Relaxation rate of a facilitated spin chain with a softened constraint

In equilibrium the sites of an infinite chain independently hold 0 or 1, with probabilities 1/2 and 1/2. Site i is redrawn at rate 1 if all of {i + 1, i + 2} are 1, and at rate 1/4 otherwise. Bound the generator's gap Δ.

All bounds are rounded outwards (lower ones down, upper ones up). The percentage width comes from the printed bounds, as does the percentage after “at least”, which is rounded down.

Minus the generator is H = Σhᵢ, where hᵢ = g(1 − average over site i), and the rate g depends on the context, which is written with a dot for that site. Comparison with independent sites gives Δ ≥ 1/4.

On 2 free sites (in parentheses) between fixed ones, the nonzero blocks of H are
(00,01,10,11)00 (and 1 more with this spectrum): [[2,−1,−1,0], [−1,2,0,−1], [−1,0,2,−1], [0,−1,−1,2]]/8, eigenvalues 0, 1/4 (×2), 1/2
(00,01,10,11)10: [[2,−1,−1,0], [−1,5,0,−4], [−1,0,2,−1], [0,−4,−1,5]]/8, characteristic polynomial x(4x − 1)(32x² − 48x + 13), eigenvalues 0, 1/4, (6 − √10)/8, (6 + √10)/8
(00,01,10,11)11: [[5,−4,−1,0], [−4,8,0,−4], [−1,0,5,−4], [0,−4,−4,8]]/8, eigenvalues 0, 1/2, 1, 7/4

On 3 free sites, the slowest blocks of H are
(000,001,010,011,100,101,110,111)00 (and 1 more with this spectrum): [[3,−1,−1,0,−1,0,0,0], [−1,3,0,−1,0,−1,0,0], [−1,0,3,−1,0,0,−1,0], [0,−1,−1,6,0,0,0,−4], [−1,0,0,0,3,−1,−1,0], [0,−1,0,0,−1,3,0,−1], [0,0,−1,0,−1,0,3,−1], [0,0,0,−4,0,−1,−1,6]]/8, characteristic polynomial x(4x − 1)²(2x − 1)²(128x³ − 288x² + 184x − 33), eigenvalues 0, 1/4 (×2), 0.306, 1/2 (×2), 0.653, …
(000,001,010,011,100,101,110,111)10: [[3,−1,−1,0,−1,0,0,0], [−1,6,0,−4,0,−1,0,0], [−1,0,3,−1,0,0,−1,0], [0,−4,−1,9,0,0,0,−4], [−1,0,0,0,3,−1,−1,0], [0,−1,0,0,−1,6,0,−4], [0,0,−1,0,−1,0,3,−1], [0,0,0,−4,0,−4,−1,9]]/8, characteristic polynomial x(4x − 1)(32x² − 48x + 13)(2048x⁴ − 7168x³ + 7936x² − 3488x + 519), eigenvalues 0, 1/4, 0.326, (6 − √10)/8, 0.596, …

A short certificate, checked exactly, is M = 0.35{h₁,h₂} + 0.65{h₂,h₃} + {h₁,h₃} + ΣᵢΣ_P aᵢ(P) g(P) Pᵢ ≥ 0, where h = Σg(P) P, with one projector P for each context:
context | g | a₁, a₂, a₃ | g − Σa
·00 | 1/4 | 0, 0, 0.02 | 0.23
·01 | 1/4 | −0.1, 0.1, 0.02 | 0.23
·10 | 1/4 | −0.02, 0.03, 0.01 | 0.23
·11 | 1 | 0.5, 0.2, 0.07 | 0.23
The anticommutators have total weight 1 at each distance up to 2, as in H², and farther terms commute and have products ≥ 0. So the translates of M add up to at most H² − 0.23H, and Δ ≥ 0.23.

Upper bounds. A test function Σₓe^(ikx)uₓ gives Δ ≤ f/S, its Dirichlet form over its variance, per site. Below, [w] is 1 where the string w occurs and 0 elsewhere. For u = [00] at k = 0, f sums probability × rate × |change|² over one direction of each move that contributes: 0(1→0)0 1/8 × 1/8 × 4; 0(1→0)10 1/16 × 1/8 × 1; 0(1→0)11 1/16 × 1/2 × 1; 1(1→0)0 1/8 × 1/8 × 1. S is the Fourier sum of the covariances at all distances. The best few distinct bounds from each length of string, with k the best multiple of π/2 or π/3 for each u:
u | mean | covariance at distance 0, 1, … | k | S | f | Δ ≤
[0] | 1/2 | 1/4 | 0 | 1/4 | 7/64 | 7/16
[00] | 1/4 | 3/16, 1/16 | 0 | 5/16 | 15/128 | 3/8
[01] | 1/4 | 3/16, −1/16 | π | 5/16 | 27/128 | 27/40
[000] | 1/8 | 7/64, 3/64, 1/64 | 0 | 15/64 | 25/256 | 5/12
[010] | 1/8 | 7/64, −1/64, 1/64 | π | 11/64 | 17/256 | 17/44
[1010] | 1/16 | 15/256, −1/256, 3/256, −1/256 | π | 25/256 | 3/64 | 12/25
[00000] | 1/32 | 31/1024, 15/1024, 7/1024, 3/1024, … | 0 | 83/1024 | 95/2048 | 95/166
[000000] | 1/64 | 63/4096, 31/4096, 15/4096, 7/4096, … | 0 | 177/4096 | 237/8192 | 79/118
Optimizing u on 2, 3, 7, 9 sites (2, 4, 64, 256 parameters, 0.3 s) gives Δ ≤ 0.369, 0.3380, 0.32907, 0.32905.

Lower bounds. Let εₘ be the least nonzero level of m consecutive terms with the worst fixed boundary. Terms more than 2 apart commute, so their products are ≥ 0, and ‖h‖ ≤ 1. Squaring the block and adding its translates, as Knabe did, then gives Δ ≥ (mεₘ − 2²)/(m − 2), which no length below makes positive. More flexibly, a semidefinite program makes Σᵢⱼhᵢhⱼ/(m − |i − j|) − γΣhᵢ/m + Y⊗1 − 1⊗Y ≥ 0 on the block, where Y acts on the excited states of m − 1 terms, within each class of strings that they connect. Over all translates Y cancels and only distant products are missing, so H² ≥ γH and Δ ≥ γ.
m | largest matrix | εₘ ≥ | that boundary | unknowns in Y | γ | seconds
3 | 8 | 1/4 | …00 | 24 | 0.281 | 0.01
4 | 16 | 1/4 | …00 | 112 | 0.3222 | 0.02
5 | 32 | 1/4 | …00 | 480 | 0.32819 | 0.08
6 | 64 | 1/4 | …00 | 1984 | 0.32888 | 1
7 | 128 | 0.249999 | …00 | – | not run | 0.02
8 | 256 | 0.249999 | …00 | – | not run | 0.1

What mattered at m = 6. Each version of that inequality is limited by a worst block state (uncertified), whose products at distance 0, 1, … add up to about the best γ, in units of its energy. With Y = 0 it has ≈0, ≈0, ≈0, ≈0, 40, 60% of its energy on successive terms (averaged over degenerate states), whereas Y forces equal shares.
version | % of its energy in the leading contexts | products by distance | γ
Y = 0 | ·00: 40, ·10: 40, ·01: 20 | 0.250, ≈0, ≈0, ≈0, ≈0, ≈0 | 0.249
no products beyond distance 2 | ·00: 38, ·10: 28, ·01: 21, ·11: 13 | 0.348, −0.017, −0.017 | 0.313
full | ·00: 36, ·10: 26, ·01: 20, ·11: 18 | 0.383, −0.034, −0.029, 0.007, 0.002, 0.0002 | 0.32888

So 0.32888 ≤ Δ ≤ 0.32905, a width of 0.052% of the upper bound. The level ε₈ ≤ 0.250001, with ≈0, ≈0, ≈0, ≈0, ≈0, ≈0, 40, 60% of its energy on successive terms (averaged over its degenerate states), lies at least 23% below Δ: the ends put it inside the bulk gap.